A lower bound worked in full for 1,4-diazabutadiene (HNCHCHNH) with C1–C2 at 3 Å, (4e, 4o)

The model geometry is planar C2h, with these bond lengths in Å: C1–N1, C2–N2 1.26; C1–C2 1.48; N1–H1, N2–H4 1.02; C1–H2, C2–H3 1.09. Angles: N1–C1–C2 127°, H2–C1–C2 116°, H1–N1–C1 115°. Dihedrals: N1–C1–C2–N2 180°, H1–N1–C1–C2 0°. From there C1–C2 is set to 3 Å, the pieces moving rigidly. H is the Coulomb Hamiltonian of 4 electrons in the 4 natural orbitals of a ¹Ag CASSCF/6-31G solution, with 13 inner orbitals (6 ag, 1 au, 6 bu) kept full.

Orbitals (C2h labels; main atomic weights):
1 (bg): π(C–N); N 2p 60%, C 2p 40%
2 (ag): σ(C1–C2); C 2p 64%, C 2s 17%
3 (bu): σ*(C1–C2); C 2p 61%, C 2s 20%
4 (bg): π*(C–N, C–C); C 2p 59%, N 2p 41%

With E_pq = Σ_σ a†_pσ a_qσ, and leaving out the constant energy of the nuclei and inner orbitals, H = Σ h_pq E_pq + ½ Σ (pq|rs)(E_pq E_rs − δ_qr E_ps). The integrals below, rounded to whole millihartrees (mEh), define this finite model, whose lower bounds say nothing about the continuum. Those not related to them by permutation symmetry are zero.
h₁₁ = −1328, h₂₂ = −1216, h₃₃ = −1150, h₄₄ = −930, h₁₄ = −57
(11|11) = 317, (22|22) = 372, (33|33) = 389, (44|44) = 345, (11|22) = 276, (11|33) = 285, (11|44) = 322, (22|33) = 376, (22|44) = 306, (33|44) = 318
(12|12) = 7, (13|13) = 9, (14|14) = 81, (23|23) = 166, (24|24) = 12, (34|34) = 16
(11|14) = −22, (12|24) = 6, (13|34) = 9, (14|22) = 43, (14|33) = 46, (14|44) = −2

Enclose its lowest singlet energy E by a trial state and a certificate short enough to check.

Energy bounds are rounded outwards (lower ones down, upper ones up), and floors on eigenvalues and the certificate's constant are rounded down. Gaps come from the printed energies.

The determinant Φ with occupations |2200⟩ has E₀ = 2h₁₁ + 2h₂₂ + (11|11) + (22|22) + 4(11|22) − 2(12|12) = −3309. These orthogonal functions have its spin:
E₃₂²Φ/2, with coupling to Φ (23|23) = 166, lies −2h₂₂ + 2h₃₃ − (22|22) + (33|33) − 4(11|22) + 4(11|33) + 2(12|12) − 2(13|13) = 181 above it
E₄₁²Φ/2, with coupling to Φ (14|14) = 81, lies −2h₁₁ + 2h₄₄ − (11|11) + (44|44) − 4(11|22) + 4(22|44) + 2(12|12) − 2(24|24) = 934 above it
E₃₁²E₄₂²Φ/4, with coupling to Φ 0
On Φ and these, H − E₀ has the lower triangle [0; 166, 181; 81, 0, 934; 0, 81, 166, 1123]. The coefficients 1, −0.59, −0.09, 0.05 give E ≤ −3309 − 143.354/1.3587 ≤ −3414.50. Full CI, which is numerically exact, gives E ≤ −3414.553, so the correlation energy E₀ − E is 105.553 mEh.

On 4 electrons, H is a sum over pairs of K = (h + h′)/3 + v, where h and h′ act on the pair's two electrons and v is their repulsion. A singlet has on average 3 singlet and 3 triplet pairs. Each costs at least K's lowest eigenvalue for its spin (the D condition). The normalized pair 11 has 2×(−1328)/3 + 317 = −568.3, and 12 has (−1328 − 1216)/3 + 276 ± 7. Here are K's blocks, as rounded lower triangles, each with a floor on its eigenvalues that was proved by exact elimination.
Singlet 11, 14, 22, 33, 44: [−568.3; −58.0, −349.7; 7.0, 8.5, −438.7; 9.0, 12.7, 166.0, −377.7; 81.0, −29.7, 12.0, 16.0, −275.0] ≥ −599.3
Singlet 12, 24: [−565.0; 30.0, −397.3] ≥ −570.3
Singlet 13, 34: [−532.0; 36.0, −359.3] ≥ −539.3
Singlet 23: at least −246.7
Triplet 12, 24: [−579.0; −18.0, −421.3] ≥ −581.1
Triplet 13, 34: [−550.0; −18.0, −391.3] ≥ −552.1
Triplet 14: at least −511.7
Triplet 23: at least −578.7
So E ≥ −3×599.3 − 3×581.1 = −3541.2, a gap of 120% of the correlation energy.

Holes give the Q condition. The full shell has the Fock elements F₁₁ = −1328 + 317 + 2×276 − 7 + 2×285 − 9 + 2×322 − 81 = 658, F₂₂ = −1216 + 372 + 2×276 − 7 + 2×376 − 166 + 2×306 − 12 = 887, F₃₃ = −1150 + 389 + 2×285 − 9 + 2×376 − 166 + 2×318 − 16 = 1006, F₄₄ = −930 + 345 + 2×322 − 81 + 2×306 − 12 + 2×318 − 16 = 1198 and F₁₄ = 82, and the energy tr(h + F) = −875. Its 4 holes have −F for h and the same repulsion, and form 3 singlet and 3 triplet pairs.
Singlet 11, 14, 22, 33, 44: [−121.7; −69.8, −215.7; 7.0, 8.5, −219.3; 9.0, 12.7, 166.0, −281.7; 81.0, −41.5, 12.0, 16.0, −453.7] ≥ −476.2
Singlet 12, 24: [−232.0; 21.7, −377.0] ≥ −380.2
Singlet 13, 34: [−260.7; 27.7, −400.7] ≥ −406.0
Singlet 23: −89.0
Triplet 12, 24: [−246.0; −9.7, −401.0] ≥ −401.7
Triplet 13, 34: [−278.7; −9.7, −432.7] ≥ −433.4
Triplet 14: at least −377.7
Triplet 23: −421.0
So E ≥ −875 − 3×476.2 − 3×433.4 = −3603.8, a gap of 179%.

Subtracting squares first does better. Let γ_pq = ⟨E_pq⟩ and Γ_pq,rs = Σ_στ ⟨a†_pσ a†_qτ a_sτ a_rσ⟩ = Γ_qp,sr = Γ_rs,pq in a real state, so that ⟨H⟩ = Σ h_pq γ_pq + ½ Σ (pr|qs) Γ_pq,rs. ‖B‖² is ⟨B†B⟩ summed over any spin components, P†_pq = a†_p↑a†_q↓ + a†_q↑a†_p↓ (one term if p = q), and σ_pq = a†_p σ a_q with Pauli's matrices.
s₁ = ‖σ₁₁‖² = 3γ₁₁ − 3Γ₁₁,₁₁
s₂ = ‖P†₂₂ + 0.61P†₃₃ + 0.03P†₁₁ + 0.02P†₄₄‖² = 1.3734 − 0.0009γ₁₁ − γ₂₂ − 0.3721γ₃₃ − 0.0004γ₄₄ + 0.00045Γ₁₁,₁₁ + 0.5Γ₂₂,₂₂ + 0.18605Γ₃₃,₃₃ + 0.0002Γ₄₄,₄₄ + 0.03Γ₁₁,₂₂ + 0.0183Γ₁₁,₃₃ + 0.0006Γ₁₁,₄₄ + 0.61Γ₂₂,₃₃ + 0.02Γ₂₂,₄₄ + 0.0122Γ₃₃,₄₄
s₃ = ‖P†₁₁ − 0.71P†₁₄ + 0.1P†₄₄‖² = 2.0182 − 1.5041γ₁₁ − 0.5141γ₄₄ + 1.562γ₁₄ + 0.5Γ₁₁,₁₁ + 0.5041Γ₁₄,₁₄ + 0.5041Γ₁₄,₄₁ + 0.005Γ₄₄,₄₄ − 1.42Γ₁₁,₁₄ + 0.1Γ₁₁,₄₄ − 0.142Γ₁₄,₄₄
s₄ = ‖σ₂₂ + 0.03σ₁₄‖² = 3γ₂₂ + 0.0027γ₄₄ − 0.0018Γ₁₄,₁₄ − 0.0009Γ₁₄,₄₁ − 3Γ₂₂,₂₂ − 0.12Γ₁₂,₂₄ − 0.06Γ₁₂,₄₂
s₅ = ‖σ₁₄ − 0.1σ₄₁ − 0.03σ₂₂‖² = 0.03γ₁₁ + 0.0027γ₂₂ + 3γ₄₄ − 2.02Γ₁₄,₁₄ − 1.01Γ₁₄,₄₁ − 0.0027Γ₂₂,₂₂ + 0.6Γ₁₁,₄₄ + 0.108Γ₁₂,₂₄ + 0.054Γ₁₂,₄₂
s₆ = ‖P†₁₁ + 0.1P†₄₄ + 0.06P†₃₃ − 0.06P†₂₂‖² = 1.0172 − γ₁₁ − 0.0036γ₂₂ − 0.0036γ₃₃ − 0.01γ₄₄ + 0.5Γ₁₁,₁₁ + 0.0018Γ₂₂,₂₂ + 0.0018Γ₃₃,₃₃ + 0.005Γ₄₄,₄₄ − 0.06Γ₁₁,₂₂ + 0.06Γ₁₁,₃₃ + 0.1Γ₁₁,₄₄ − 0.0036Γ₂₂,₃₃ − 0.006Γ₂₂,₄₄ + 0.006Γ₃₃,₄₄

In ⟨H⟩ − 22.1s₁ − 187s₂ − 79.3s₃ − 10.4s₄ − 113.2s₅ − 21s₆, these coefficients change:
constant: −1.3734×187 − 2.0182×79.3 − 1.0172×21 ≥ −438.24
γ₁₁: −1328 − 3×22.1 + 0.0009×187 + 1.5041×79.3 − 0.03×113.2 + 21 ≈ −1257.25
γ₂₂: −1216 + 187 − 3×10.4 − 0.0027×113.2 + 0.0036×21 ≈ −1060.43
γ₃₃: −1150 + 0.3721×187 + 0.0036×21 ≈ −1080.34
γ₄₄: −930 + 0.0004×187 + 0.5141×79.3 − 0.0027×10.4 − 3×113.2 + 0.01×21 ≈ −1228.58
γ₁₄: −114 − 1.562×79.3 ≈ −237.87
Γ₁₁,₁₁: 158.5 + 3×22.1 − 0.00045×187 − 0.5×79.3 − 0.5×21 ≈ 174.57
Γ₁₄,₁₄: 322 − 0.5041×79.3 + 0.0018×10.4 + 2.02×113.2 ≈ 510.71
Γ₁₄,₄₁: 81 − 0.5041×79.3 + 0.0009×10.4 + 1.01×113.2 ≈ 155.37
Γ₂₂,₂₂: 186 − 0.5×187 + 3×10.4 + 0.0027×113.2 − 0.0018×21 ≈ 123.97
Γ₃₃,₃₃: 194.5 − 0.18605×187 − 0.0018×21 ≈ 159.67
Γ₄₄,₄₄: 172.5 − 0.0002×187 − 0.005×79.3 − 0.005×21 ≈ 171.96
Γ₁₁,₁₄: −44 + 1.42×79.3 ≈ 68.61
Γ₁₁,₂₂: 7 − 0.03×187 + 0.06×21 = 2.65
Γ₁₁,₃₃: 9 − 0.0183×187 − 0.06×21 ≈ 4.32
Γ₁₁,₄₄: 81 − 0.0006×187 − 0.1×79.3 − 0.6×113.2 − 0.1×21 ≈ 2.94
Γ₁₂,₂₄: 12 + 0.12×10.4 − 0.108×113.2 ≈ 1.02
Γ₁₂,₄₂: 86 + 0.06×10.4 − 0.054×113.2 ≈ 80.51
Γ₁₄,₄₄: −4 + 0.142×79.3 ≈ 7.26
Γ₂₂,₃₃: 166 − 0.61×187 + 0.0036×21 ≈ 52.01
Γ₂₂,₄₄: 12 − 0.02×187 + 0.006×21 ≈ 8.39
Γ₃₃,₄₄: 16 − 0.0122×187 − 0.006×21 ≈ 13.59
Sharing each, unrounded, among its equal moments gives new integrals, and a new K.
Singlet 11, 14, 22, 33, 44: [−489.04; −7.55, −162.54; 2.65, 8.49, −459.02; 4.32, 12.73, 52.01, −400.89; 2.94, −50.93, 8.39, 13.59, −475.13] ≥ −489.69
Singlet 12, 24: [−489.56; 1.12, −445.00] ≥ −489.59
Singlet 13, 34: [−485.20; 15.36, −435.64] ≥ −489.58
Singlet 23: at least −171.60
Triplet 12, 24: [−503.56; −0.10, −469.00] ≥ −503.57
Triplet 13, 34: [−503.20; 2.64, −467.64] ≥ −503.40
Triplet 14: at least −473.27
Triplet 23: at least −503.60
So E ≥ −438.24 − 3×489.69 − 3×503.60 = −3418.11, a gap of 3.4%, and with the short trial state −3418.11 ≤ E ≤ −3414.50.

What each square buys, with the weights optimized afresh each time:
square | E ≥ with those up to it | E ≥ with all but it
s₁ | −3493.7 | −3498.3
s₂ | −3465.4 | −3485.0
s₃ | −3452.3 | −3452.0
s₄ | −3435.2 | −3446.0
s₅ | −3421.2 | −3431.7
s₆ | −3417.8 | −3421.2

A semidefinite program over all squares of aa, a†a† and a†a (DQG) certifies −3414.591 (a gap of 0.036%, in 0.02 s). Adding T1 and T2′, the sums of two squares of cubic operators whose three-electron terms cancel, gives −3414.554 (within 0.002 mEh).